Masses 1, 2 and 5 with charges 1, 1 and 3 in a 2D trap, at coupling 0.2

In the 2D continuum (ħ = 1), with no exchange symmetry imposed,
H = p₁²/2 + p₂²/4 + p₃²/10 + r₁²/2 + r₂²/2 + 3r₃²/2 + 0.2/r₁₂ + 0.6/r₁₃ + 0.6/r₂₃.
Bound the lowest energy E.

Final and intermediate bounds are rounded outwards (lower ones down, upper ones up), with their coefficients rounded in the safe direction. Gaps come from the printed bounds.

1. No repulsion. Dropping the positive repulsion leaves independent oscillators, so E ≥ (1 + √2/2 + √15/5) ≥ 2.481.

2. Tangents. By convexity in r², g/r ≥ 3g/(2d) − gr²/(2d³):
d = 1.5: 0.2/r₁₂ ≥ 0.2 − 0.060r₁₂²/2
d = 1.3: 0.6/r₁₃ ≥ 0.6923 − 0.274r₁₃²/2
d = 1.2: 0.6/r₂₃ ≥ 0.75 − 0.348r₂₃²/2
The potential is then at least 1.6423 + Σ Kᵢⱼrᵢ·rⱼ/2, with K = [0.666, 0.06, 0.274; 0.06, 0.592, 0.348; 0.274, 0.348, 2.378].

3. A sum of squares. For symmetric B and the mass matrix M, Σ ‖(∇ⱼ + (Br)ⱼ)ψ‖²/(2mⱼ) ≥ 0 says that the kinetic energy plus r·BM⁻¹Br/2 is at least Σ Bᵢᵢ/mᵢ. B = [0.8, 0.04, 0.18; 0.04, 1.06, 0.28; 0.18, 0.28, 3.39] leaves
K − BM⁻¹B = [0.01872, −0.00328, 0.00236; −0.00328, 0.01292, 0.00256; 0.00236, 0.00256, 0.00798],
which is diagonally dominant, hence nonnegative. Dropping it, E ≥ 1.6423 + (0.8 + 1.06/2 + 3.39/5) ≥ 3.650.

4. A Gaussian trial state. In exp(−r·Cr/20), ⟨pᵢ²⟩ = Cᵢᵢ/10, and each Cartesian component has the covariance 5C⁻¹. A component of rᵢⱼ has the variance σ² = 5(C⁻¹ᵢᵢ + C⁻¹ⱼⱼ − 2C⁻¹ᵢⱼ), and ⟨1/rᵢⱼ⟩ = √(π/2)/σ. Take C = [7, 1, 3; 1, 9, 4; 3, 4, 32], whose leading minors are 7, 62, 1815, with C⁻¹ = [272, −20, −23; −20, 215, −25; −23, −25, 62]/1815.
Kinetic energy: 0.05(7 + 9/2 + 32/5) = 0.895
Trap: 5(272 + 215 + 3·62)/1815 ≤ 1.8540
Repulsion: √(181.5π)·(0.2/√527 + 0.6/√380 + 0.6/√327) ≤ 1.7354
So E ≤ 0.895 + 1.8540 + 1.7354 ≤ 4.485.

Result: 3.650 ≤ E ≤ 4.485. The gap is 41.7% of the trial energy's rise above step 1, 2.004.

Second case. With no exchange symmetry imposed,
H = p₁²/2 + p₂²/4 + p₃²/10 + r₁²/2 + r₂²/2 + 3r₃²/2 + 0.5/r₁₂ + 1.5/r₁₃ + 1.5/r₂₃.

1. No repulsion. As in the last case.

2. Tangents. By convexity in r², g/r ≥ 3g/(2d) − gr²/(2d³):
d = 1.7: 0.5/r₁₂ ≥ 0.4411 − 0.102r₁₂²/2
d = 1.5: 1.5/r₁₃ ≥ 1.5 − 0.445r₁₃²/2
d = 1.4: 1.5/r₂₃ ≥ 1.6071 − 0.547r₂₃²/2
The potential is then at least 3.5482 + Σ Kᵢⱼrᵢ·rⱼ/2, with K = [0.453, 0.102, 0.445; 0.102, 0.351, 0.547; 0.445, 0.547, 2.008].

3. A sum of squares. B = [0.64, 0.06, 0.35; 0.06, 0.74, 0.55; 0.35, 0.55, 2.94] leaves
K − BM⁻¹B = [0.0171, 0.0029, −0.0013; 0.0029, 0.0131, −0.0009; −0.0013, −0.0009, 0.00553],
which is diagonally dominant, hence nonnegative. Dropping it, E ≥ 3.5482 + (0.64 + 0.74/2 + 2.94/5) ≥ 5.146.

4. A Gaussian trial state. Take C = [6, 1, 4; 1, 7, 6; 4, 6, 28], whose leading minors are 6, 41, 868, with C⁻¹ = [160, −4, −22; −4, 152, −32; −22, −32, 41]/868.
Kinetic energy: 0.05(6 + 7/2 + 28/5) = 0.755
Trap: 5(160 + 152 + 3·41)/868 ≤ 2.5058
Repulsion: √(86.8π)·(0.5/√320 + 1.5/√245 + 1.5/√257) ≤ 3.5892
So E ≤ 0.755 + 2.5058 + 3.5892 = 6.85.

Result: 5.146 ≤ E ≤ 6.85. The gap is 39.0% of the trial energy's rise above step 1, 4.369.

Third case. With no exchange symmetry imposed,
H = p₁²/2 + p₂²/4 + p₃²/10 + r₁²/2 + r₂²/2 + 3r₃²/2 + 1/r₁₂ + 3/r₁₃ + 3/r₂₃.

1. No repulsion. As in the last case.

2. Tangents. By convexity in r², g/r ≥ 3g/(2d) − gr²/(2d³):
d = 2: 1/r₁₂ ≥ 0.75 − 0.125r₁₂²/2
d = 1.8: 3/r₁₃ ≥ 2.5 − 0.515r₁₃²/2
d = 1.7: 3/r₂₃ ≥ 2.6470 − 0.611r₂₃²/2
The potential is then at least 5.897 + Σ Kᵢⱼrᵢ·rⱼ/2, with K = [0.36, 0.125, 0.515; 0.125, 0.264, 0.611; 0.515, 0.611, 1.874].

3. A sum of squares. B = [0.56, 0.07, 0.45; 0.07, 0.55, 0.72; 0.45, 0.72, 2.65] leaves
K − BM⁻¹B = [0.00345, 0.00175, −0.0007; 0.00175, 0.00417, −0.0001; −0.0007, −0.0001, 0.0078],
which is diagonally dominant, hence nonnegative. Dropping it, E ≥ 5.897 + (0.56 + 0.55/2 + 2.65/5) = 7.262.

4. A Gaussian trial state. Take C = [5, 1, 5; 1, 6, 6; 5, 6, 26], whose leading minors are 5, 29, 484, with C⁻¹ = [120, 4, −24; 4, 105, −25; −24, −25, 29]/484.
Kinetic energy: 0.05(5 + 6/2 + 26/5) = 0.66
Trap: 5(120 + 105 + 3·29)/484 ≤ 3.2232
Repulsion: √(48.4π)·(1/√217 + 3/√197 + 3/√184) ≤ 6.1999
So E ≤ 0.66 + 3.2232 + 6.1999 ≤ 10.084.

Result: 7.262 ≤ E ≤ 10.084. The gap is 37.1% of the trial energy's rise above step 1, 7.603.